Positive kernels for the spin-½ chain with Heisenberg couplings 1/r³ and short-range Heisenberg bonds

Each site n ∈ ℤ has a spin Sₙ of length ½ (ħ = 1), and

H = Σₙ Σᵣ J(r) Sₙ·Sₙ₊ᵣ + Σₙ [−0.25 Sₙ·Sₙ₊₁],

with J(r) = 1/r³ for every r ≥ 1. Bound the ground-state energy per site, e, with no cut-off on the range.

Bounds are rounded outwards (lower ones down, upper ones up), and each term of a lower bound, such as the self-energy, is rounded down. Gaps and percentages come from the printed numbers.

For a block of ℓ adjacent spins with total spin T, let Q(ℓ) = T² ≥ 0. Summed over positions, it holds each pair at distance r < ℓ with weight 2(ℓ − r), and each Sₙ² with weight ℓ. Since J = 1, 1/8, 1/27, 1/64, 1/125, 1/216, … is convex, the numbers a(ℓ) = [J(ℓ − 1) − 2J(ℓ) + J(ℓ + 1)]/2 are positive: a(4) ≈ 0.00689, a(5) ≈ 0.00213, a(6) ≈ 0.000828, a(7) ≈ 0.000376, …. Per site, the sum of a(ℓ)Q(ℓ) over ℓ ≥ 4 is ½G(0) Sₙ² + Σᵣ G(r) Sₙ·Sₙ₊ᵣ, where G equals J for r ≥ 3 and continues inwards along a straight line, G(2) = 101/1728, G(1) = 23/288 and G(0) = 175/1728. G is called a positive kernel because this operator is nonnegative. Odd blocks have half-integer spin and Q ≥ 3/4, so it is even at least (3/4)[a(5) + a(7) + …] ≥ 0.0020.

Taking that operator out of H leaves J − G = 265/288 at r = 1 and 115/1728 at r = 2, the short-range terms, and the self-energy −(175/3456) Sₙ² = −175/4608. Apart from that constant, this is the sum of the translates of

K = (193/576) (S₁·S₂ + S₂·S₃) + (115/1728) S₁·S₃,

and so at least K's lowest level per site. The sectors of K begin at −2201/6912 ≈ −0.31843 for total spin ½ (2 multiplets) and 1273/6912 ≈ 0.184 for 3/2 (1). So e ≥ −0.3185 − 0.038 + 0.002 = −0.3545.

A matrix-product state of bond dimension 24, with blocks of over 49 spins bounded piecewise by Cauchy–Schwarz, gives e ≤ −0.3144. It has ⟨Q(4)⟩ = 0.76, ⟨Q(5)⟩ = 0.88, ⟨Q(6)⟩ = 0.84, ⟨Q(7)⟩ = 0.92 and ⟨Q(12)⟩ = 0.97. Its Σ a(ℓ)[⟨Q(ℓ)⟩ − min Q(ℓ)] over 4 ≤ ℓ ≤ 49 is 0.0066, which is 16% of the gap from −0.3144 down to −0.3545.

Using only blocks with ℓ ≥ 6 gives G(0), …, G(4) ≈ 0.0249, 0.0215, 0.0181, 0.0147, 0.01137, so J − G ≈ 0.9785, 0.1069, 0.0223, 0.0043. Sharing each remaining term unevenly among its copies on five spins gives

K = 0.15 S₁·S₂ + 0.21425 S₂·S₃ + 0.21425 S₃·S₄ + 0.15 S₄·S₅ + 0.05 S₁·S₃ + 0.0069 S₂·S₄ + 0.05 S₃·S₅ + 0.01115 S₁·S₄ + 0.01115 S₂·S₅ + 0.0043 S₁·S₅.

The sectors of K begin at −0.3233 for total spin ½, −0.169 for 3/2 and 0.2155 for 5/2. So e ≥ −0.3233 − 0.0094 (self-energy) + 0.0004 (odd blocks) − 0.0001 (rounding of the couplings) = −0.3324.

Below, couplings that fit in a cluster are bounded by minimizing over density matrices with equal left and right marginals. The longer ones are each set to their least value, −0.75 J(r), or absorbed in a kernel that equals J at those distances. It is the straight line, or an optimized one that may hold any squares of weighted sums of 25 adjacent spins and reweight the odd blocks. A gap is the distance to −0.3144 as a fraction of |e| ≈ 0.3144.

spins | ΣJ beyond the cluster | bond by bond | gap | straight line | gap | optimized | gap | its time
3 | 0.077 | −0.402 | 28% | −0.3544 | 13% | −0.354 | 13% | 0.06 s
4 | 0.040 | −0.393 | 25% | −0.3544 | 13% | −0.354 | 13% | 0.08 s
5 | 0.024 | −0.349 | 11% | −0.332 | 5.6% | −0.332 | 5.6% | 0.08 s
6 | 0.016 | −0.346 | 10% | −0.332 | 5.6% | −0.332 | 5.6% | 0.1 s
7 | 0.012 | −0.3323 | 5.7% | −0.3239 | 3.0% | −0.3238 | 3.0% | 0.5 s
8 | 0.0088 | −0.332 | 5.6% | −0.3239 | 3.0% | −0.3238 | 3.0% | 0.3 s
9 | 0.0069 | −0.326 | 3.7% | −0.3205 | 1.9% | −0.3204 | 1.9% | 0.5 s
10 | 0.0055 | −0.325 | 3.4% | −0.3205 | 1.9% | −0.3204 | 1.9% | 5 s

Altogether −0.3204 ≤ e ≤ −0.3144. The lower bound comes from the table's optimized entry for ten spins, by a separate certificate that is not printed. On ten spins the optimized kernel leaves a gap of 0.0060, 1.8 times smaller than the 0.0106 from bounding far bonds one by one. The kernels there, and the uncertified means of Sₙ·Sₙ₊ᵣ, are:

r | J | straight-line G | optimized G | mean with the optimized G | in the trial state
0 | – | 0.0035 | 0.0043 | – | –
1 | 1.0 | 0.0032 | 0.0041 | −0.451 | −0.443
2 | 0.13 | 0.0030 | 0.0039 | 0.182 | 0.172
3 | 0.037 | 0.0027 | 0.0036 | −0.160 | −0.137
4 | 0.016 | 0.0025 | 0.0033 | 0.118 | 0.092
5 | 0.0080 | 0.0022 | 0.0029 | −0.128 | −0.082
6 | 0.0046 | 0.0020 | 0.0025 | 0.118 | 0.064
7 | 0.0029 | 0.0017 | 0.0021 | −0.160 | −0.058
8 | 0.0020 | 0.0015 | 0.0017 | 0.182 | 0.049
9 | 0.0014 | 0.0012 | 0.0013 | −0.451 | −0.046